Saturation field of competing exchange on a bond-depleted face-centred cubic lattice, J = (0.8, −2, 1)

Spins 1/2 sit on an infinite face-centred cubic lattice with 1/12 of its bonds removed. Its 3D cell has four sites (A1 to A4), and A2(1,0,0) is A2 shifted by (1,0,0) cells. Each cell's 22 bonds form three symmetry classes:
class 1, J₁ = 0.8: A1–A2, A1–A2(1,0,0), A1–A2(0,−1,0), A1–A2(1,−1,0), A1–A3, A1–A3(1,0,0), A1–A3(0,0,−1), A1–A3(1,0,−1), A2–A4, A2–A4(−1,0,0), A2–A4(0,0,−1), A2–A4(−1,0,−1), A3–A4, A3–A4(−1,0,0), A3–A4(0,−1,0), A3–A4(−1,−1,0) (making a connected net)
class 2, J₂ = −2: A1–A4, A1–A4(0,−1,−1), A2–A3, A2–A3(0,1,−1) (making chains)
class 3, J₃ = 1: A1–A4(0,0,−1), A2–A3(0,1,0) (making dimers)
H = Σ J Sᵢ·Sⱼ − h Σ Sᶻᵢ counts each bond once, with ħ = 1. Bound h*, the least h at which the fully polarized state is a ground state.

Bounds are rounded outwards (lower ones down, upper ones up), and a tiny safety margin can shift even round values. Gaps come from the printed bounds.

Let p₁, p₂, p₃ average the singlet projector Π = 1/4 − S·S by class, and n average ν = 1/2 − Sᶻ. A cell's energy exceeds the polarized state's by −12.8 p₁ + 8p₂ − 2p₃ + 4hn. Since 0 ≤ Πᵢⱼ ≤ νᵢ + νⱼ, and the antiferromagnetic couplings sum to 7.4 at A1, h* ≤ 7.4.

Give a magnon, or one flipped spin, the amplitudes u = 1, −1, −1, 1 on A1, A2, A3, A4 in every cell. A bond's Π is then (Δu)²/2, and by class Σ(Δu)² is 16 × 2² = 64, 0 and 0. So h* ≥ (0.8 × 64)/(2 × 4) = 32/5 = 6.4.

A search for compact bound states of two, three or four magnons found none that beats one magnon.

Spread the coefficients of −12.8 p₁ + 8p₂ − 2p₃ + 4hn over a cluster to make an operator W, perhaps with added terms whose weights cancel over equivalent places. If W ≥ 0, then summing its symmetry copies shows that no state lies below the polarized one, so h* ≤ h. Here is one of 12 clusters tried with tuned weights, the best trade-off of bound and simplicity in its size range:
I, a class-1 square with two of its 24 neighbours: A1, A2, A1(−1,0,0), A3(0,0,−1), A3, A2(0,−1,0)
The table has the best h at which a search by Newton's method certified each, to 0.001, with the number of free weights in brackets.
cluster | sites | equal weights | tuned weights | added pair terms | added three-site terms | gap relative to 6.400 | seconds
I | 6 | 7.201 | 6.401 (3) | 6.401 (5) | none free | 0.016% | 1

At h = 6.41, number the sites of I from 1 to 6 and share out these weights evenly:
Π, class 1, total −12.8: −6.4 over 1–2, 1–4, 2–3, 3–4; −6.4 over 1–5, 1–6, 3–5, 3–6
Π, class 2, total 8: 8 over 2–5, 4–6
Π, class 3, total −2: −2 over 5–6
ν, total 25.64: 12.8 over 1, 3; 6.4 over 2, 4; 6.44 over 5, 6
With 1 to 6 flipped spins, W's lowest levels are 0.0066, 1.3, 3.1, 5.6, 15, 26. Interval Cholesky factorization proves W ≥ 0.0066 outside the polarized state, where it vanishes, so h* ≤ 6.41. The table's 6.401 comes from a separate certificate at that h, with the weights tuned to seven decimals.

The best upper bound is the table's entry for I with tuned weights, whose certificate isn't printed. So 6.400 ≤ h* ≤ 6.401. The two sides are only 0.001 apart.